Closed walks for free fermions on an infinite decorated chain of three sites per cell

Each site has one fermion mode, and the number of particles is free. H is the sum of h over all shifts of the site numbers by multiples of 3. Enclose the ground-state energy per cell, e₀, for
  (a) h = (c₁†c₂ + c₁†c₃ − c₂†c₆ − c₃†c₅ + h.c.) − c₁†c₁ + c₂†c₂ + c₃†c₃
  (b) h = (−2c₁†c₂ − 2c₁†c₃ − c₂†c₆ − c₃†c₅ + h.c.)
  (c) h = (−c₁†c₂ − c₁†c₃ − 3c₂†c₆ − 3c₃†c₅ + h.c.) + c₁†c₁
  (d) h = (−c₁†c₂ − c₁†c₃ − c₂†c₆ − c₃†c₅ + h.c.)

Bounds, including intermediate ones, are rounded outwards (lower ones down, upper ones up). Percentages come from the rounded numbers as printed.

(a) Let T be the one-particle matrix, with traces per cell. Filling its negative levels gives e₀ = (tr T − S)/2, with S = tr |T|. S is bounded through the traces of powers of T, which are sums over closed walks. Here tr T = 1. Applied to each site's unit vector, T, T² and T³ give the nonzero amplitudes (with × marking repeats)
  site 1: {−1, 1 ×2}, {−1 ×4, 3}, {−3, −2 ×2, −1 ×4, 1 ×4, 5 ×2}
  site 2 (and 3, in another order): {−1 ×2, 1 ×2}, {−2 ×2, −1 ×2, 1 ×3, 4}, {−8 ×2, −2 ×2, −1 ×4, 1 ×3, 3 ×2, 5, 8}
Their squared norms add up to tr T² = 3 + 2·4 = 11, tr T⁴ = 13 + 2·29 = 71 and tr T⁶ = 75 + 2·250 = 575. By Hölder's inequality, √((tr T²)³/tr T⁴) ≤ S ≤ √(n tr T²) for n sites. That is √(11³/71) ≤ S ≤ √(3·11), or 4.3297 ≤ S ≤ 5.7446.

By the rows' sums of absolute values, every level has a size x between 0 and 4. Sum over the levels a polynomial that is nonnegative there, and whose only odd power is x:
  (2x − 3)²(4 − x)(x + 7) = −4x⁴ + 139x² − 363x + 252, so S ≤ (−4·71 + 139·11 + 252·3)/363 = 667/121 ≤ 5.5124
  (2x² − 9x + 8)²(4x² + 36x + 97) = 16x⁶ − 456x⁴ + 6033x² − 11664x + 6208, so S ≤ (16·575 − 456·71 + 6033·11 + 6208·3)/11664 ≤ 5.2993
  x(2x − 5)²(4 − x)(36x² + 324x + 845) = −144x⁶ + 4504x⁴ − 56325x² + 84500x, so S ≥ (144·575 − 4504·71 + 56325·11)/84500 ≥ 4.5277
Finally, e₀ = (1 − S)/2.

Hence −2.1497 ≤ e₀ ≤ −1.7638, a gap of 17% of the upper bound's depth below the spectrum's mean (at 1/2). A grid of wavevectors gives −2.049 (uncertified).

(b) Here tr T = 0. Applied to each site's unit vector, T, T² and T³ give the nonzero amplitudes
  site 1: {−2 ×2}, {2 ×4, 8}, {−20 ×2, −8 ×2, −2 ×4}
  site 2 (and 3): {−2, −1 ×2}, {1 ×2, 2 ×2, 4, 6}, {−20, −11 ×2, −8 ×2, −2 ×2, −1 ×2}
So tr T² = 8 + 2·6 = 20, tr T⁴ = 80 + 2·62 = 204 and tr T⁶ = 944 + 2·780 = 2504. By Hölder's inequality, √(20³/204) ≤ S ≤ √(3·20), or 6.2622 ≤ S ≤ 7.7460.

Now x ≤ 4:
  (x − 2)²(4 − x)(x + 8) = −x⁴ + 44x² − 144x + 128, so S ≤ (−204 + 44·20 + 128·3)/144 = 265/36 ≤ 7.3612
  (2x² − 11x + 14)²(4x² + 44x + 149) = 16x⁶ − 632x⁴ + 13605x² − 37268x + 29204, so S ≤ (16·2504 − 632·204 + 13605·20 + 29204·3)/37268 ≤ 7.2676
  x(2x − 5)²(4 − x)(36x² + 324x + 845) = −144x⁶ + 4504x⁴ − 56325x² + 84500x, so S ≥ (144·2504 − 4504·204 + 56325·20)/84500 ≥ 6.7249
Finally, e₀ = −S/2.

Hence −3.6338 ≤ e₀ ≤ −3.3624, a gap of 8.1% of the upper bound's depth below the spectrum's mean (at 0). A grid of wavevectors gives −3.551.

(c) Here tr T = 1. Applied to each site's unit vector, T, T² and T³ give the nonzero amplitudes
  site 1: {−1 ×2, 1}, {−1 ×2, 3 ×5}, {−21 ×2, −9 ×4, −6 ×2, 3 ×4, 5}
  site 2 (and 3): {−3 ×2, −1}, {−1, 1, 3 ×2, 9 ×2, 19}, {−87 ×2, −27 ×2, −21, −9 ×2, −6 ×2, 1 ×2, 3 ×2}
So tr T² = 3 + 2·19 = 41, tr T⁴ = 47 + 2·543 = 1133 and tr T⁶ = 1339 + 2·17291 = 35921. By Hölder's inequality, √(41³/1133) ≤ S ≤ √(3·41), or 7.7993 ≤ S ≤ 11.0906.

Now x ≤ 7:
  (x − 3)²(7 − x)(x + 13) = −x⁴ + 118x² − 600x + 819, so S ≤ (−1133 + 118·41 + 819·3)/600 = 10.27
  (x² − 8x + 12)²(x² + 16x + 76) = x⁶ − 92x⁴ + 3760x² − 12288x + 10944, so S ≤ (35921 − 92·1133 + 3760·41 + 10944·3)/12288 ≤ 9.6580
Finally, e₀ = (1 − S)/2.

Hence −4.3290 ≤ e₀ ≤ −3.3996, a gap of 24% of the upper bound's depth below the spectrum's mean (at 1/2). A grid of wavevectors gives −4.085.

(d) Here tr T = 0. Applied to each site's unit vector, T, T² and T³ give the nonzero amplitudes
  site 1: {−1 ×2}, {1 ×4, 2}, {−4 ×2, −2 ×2, −1 ×4}
  site 2 (and 3): {−1 ×3}, {1 ×5, 3}, {−5 ×2, −4, −2 ×2, −1 ×4}
So tr T² = 2 + 2·3 = 8, tr T⁴ = 8 + 2·14 = 36 and tr T⁶ = 44 + 2·78 = 200. By Hölder's inequality, √(8³/36) ≤ S ≤ √(3·8), or 3.7712 ≤ S ≤ 4.8990.

Now x ≤ 3:
  (2x − 3)²(3 − x)(x + 6) = −4x⁴ + 99x² − 243x + 162, so S ≤ (−4·36 + 99·8 + 162·3)/243 = 14/3 ≤ 4.6667
  (2x² − 7x + 5)²(4x² + 28x + 59) = 16x⁶ − 272x⁴ + 2211x² − 3430x + 1475, so S ≤ (16·200 − 272·36 + 2211·8 + 1475·3)/3430 ≤ 4.5251
  x(x − 2)²(3 − x)(7x² + 49x + 100) = −7x⁶ + 131x⁴ − 1012x² + 1200x, so S ≥ (7·200 − 131·36 + 1012·8)/1200 = 239/60 ≥ 3.9833
Finally, e₀ = −S/2.

Hence −2.2626 ≤ e₀ ≤ −1.9916, a gap of 14% of the upper bound's depth below the spectrum's mean (at 0). A grid of wavevectors gives −2.214.